Which solvable potential comes closest to the Hellmann pseudopotential in two dimensions?

In the continuum in two dimensions, H = −½∇² + V(r) in atomic units, with V(r) = −1/r + 2e^(−0.1r)/r. With n radial nodes, bound the levels (n = 0, m = 0), (n = 1, m = 0), (n = 0, |m| = 2) and (n = 1, |m| = 1) by pointwise comparison with solvable potentials. Errors, in brackets, are relative to the binding energy.

Bounds are rounded outwards (lower ones down, upper ones up). Errors and the gap come from the printed numbers.

Let U be V plus the centrifugal term. If U − W ≥ c everywhere, min–max puts each level above c plus W's level, and U − W ≤ c puts it below. Each c is proved in interval arithmetic, for rounded parameters. Only some of the forms tried are listed. On each side the last is the best, leaving aside any that barely improves on a simpler one. Errors are measured from the middle of the node count's interval.

For n = 0, m = 0, U = −1/r + 2e^(−0.1r)/r − 0.125/r², and a validated node count gives −0.030808 < E < −0.030807.
- The Coulomb form, W = ½[s(s − 1)/r² − b/r], has the level ½[−b²/(2n + 2s)²]. With s = 0.5 and b = 0.0293: W = −0.125/r² − 0.01465/r and U − W ≥ −0.03647, tightest at r ≈ 17. Adding ½[−(0.0293/1)²] ≈ −0.00043 gives E ≥ −0.0369 (20%).
- From below, the search found no gain from moving s away from 0.5 in the Coulomb form.
- Kratzer, with s = 5.32 and b = 2.74: W = 11.4912/r² − 1.37/r and U − W ≤ 0.003073, tightest at r ≈ 18 and 55. Adding ½[−(2.74/10.64)²] ≈ −0.033158 gives E ≤ −0.03008 (2.4%).
- The trigonometric Rosen–Morse form, W = ½[s(s − 1)α²/sin²(αr) − bα cot(αr)], has the level ½[−b²/(2n + 2s)² + α²(n + s)²] inside a wall at π/α. With α = 0.035, s = 4.17 and b = 1.43: W = 0.00809657625/sin²(0.035r) − 0.025025 cot(0.035r) and U − W ≤ −0.026467, tightest at r ≈ 14 and 26. Adding ½[0.14595² − (1.43/8.34)²] ≈ −0.004049 gives E ≤ −0.03051 (0.97%).
The gap is 21%. This is how far the two best curves lie from U:
r | 9.8 | 15 | 21 | 29 | 37
probability inside r | 2% | 16% | 49% | 86% | 98%
Coulomb, below | 0.0125 | 0.0005 | 0.0012 | 0.0063 | 0.0112
trigonometric Rosen–Morse, above | 0.0018 | 0.00003 | 0.0001 | 0.00005 | 0.0010

For n = 1, m = 0, U = −1/r + 2e^(−0.1r)/r − 0.125/r², and a validated node count gives −0.021148 < E < −0.021147.
- Coulomb, with s = 0.5 and b = 0.24: W = −0.125/r² − 0.12/r and U − W ≥ −0.03058, tightest at r ≈ 19. Adding ½[−(0.24/3)²] ≈ −0.00320 gives E ≥ −0.0338 (60%).
- Kratzer, with s = 5.31 and b = 2.73: W = 11.44305/r² − 1.365/r and U − W ≤ 0.002962, tightest at r ≈ 18 and 56. Adding ½[−(2.73/12.62)²] ≈ −0.023398 gives E ≤ −0.02043 (3.4%).
- Trigonometric Rosen–Morse, with α = 0.021, s = 4.49 and b = 1.88: W = 0.00345525705/sin²(0.021r) − 0.01974 cot(0.021r) and U − W ≤ −0.012699, tightest at r ≈ 40. Adding ½[0.11529² − (1.88/10.98)²] ≈ −0.008012 gives E ≤ −0.02071 (2.1%).

For n = 0, |m| = 2, U = −1/r + 2e^(−0.1r)/r + 1.875/r², and a validated node count gives −0.025976 < E < −0.025975.
- Coulomb, with s = 2.5 and b = 0.57: W = 1.875/r² − 0.285/r and U − W ≥ −0.02243, tightest at r ≈ 22. Adding ½[−(0.57/5)²] ≈ −0.00650 gives E ≥ −0.0290 (12%).
- The Morse form, W = ½[α²b²(e^(−2α(r − s)) − 2e^(−α(r − s)))], has the level ½[−α²(b − n − ½)²] if b > n + ½, on the whole line, which only lowers it. With α = 0.079, s = 20.1 and b = 2.09: W = 0.01363065605[e^(−0.158(r − 20.1)) − 2e^(−0.079(r − 20.1))] and U − W ≥ −0.018314, tightest at r ≈ 15 and 31. Adding ½[−(0.079·1.59)²] ≈ −0.007889 gives E ≥ −0.02621 (0.90%).
- Kratzer, with s = 5.86 and b = 2.85: W = 14.2398/r² − 1.425/r and U − W ≤ 0.003872, tightest at r ≈ 20. Adding ½[−(2.85/11.72)²] ≈ −0.029567 gives E ≤ −0.02569 (1.1%).
- Trigonometric Rosen–Morse, with α = 0.022, s = 5.2 and b = 2.05: W = 0.00528528/sin²(0.022r) − 0.02255 cot(0.022r) and U − W ≤ −0.012929, tightest at r ≈ 32. Adding ½[0.1144² − (2.05/10.4)²] ≈ −0.012884 gives E ≤ −0.02581 (0.64%).

For n = 1, |m| = 1, U = −1/r + 2e^(−0.1r)/r + 0.375/r², and a validated node count gives −0.020229 < E < −0.020228.
- Coulomb, with s = 1.5 and b = 0.571: W = 0.375/r² − 0.2855/r and U − W ≥ −0.02241, tightest at r ≈ 22. Adding ½[−(0.571/5)²] ≈ −0.00652 gives E ≥ −0.0290 (43%).
- Morse, with α = 0.07, s = 18.1 and b = 2.91: W = 0.020746845[e^(−0.14(r − 18.1)) − 2e^(−0.07(r − 18.1))] and U − W ≥ −0.015862, tightest at r ≈ 13 and 39. Adding ½[−(0.07·1.41)²] ≈ −0.004871 gives E ≥ −0.02074 (2.5%).
- Kratzer, with s = 5.43 and b = 2.74: W = 12.02745/r² − 1.37/r and U − W ≤ 0.003024, tightest at r ≈ 18 and 55. Adding ½[−(2.74/12.86)²] ≈ −0.022698 gives E ≤ −0.01967 (2.8%).
- Trigonometric Rosen–Morse, with α = 0.017, s = 4.83 and b = 2.11: W = 0.00267309105/sin²(0.017r) − 0.017935 cot(0.017r) and U − W ≤ −0.008417, tightest at r ≈ 14 and 42. Adding ½[0.09911² − (2.11/11.66)²] ≈ −0.011462 gives E ≤ −0.01987 (1.8%).

By these comparisons, the step from (n = 0, |m| = 2) up to (n = 1, m = 0) is between −0.008 and 0.006, which leaves their order open.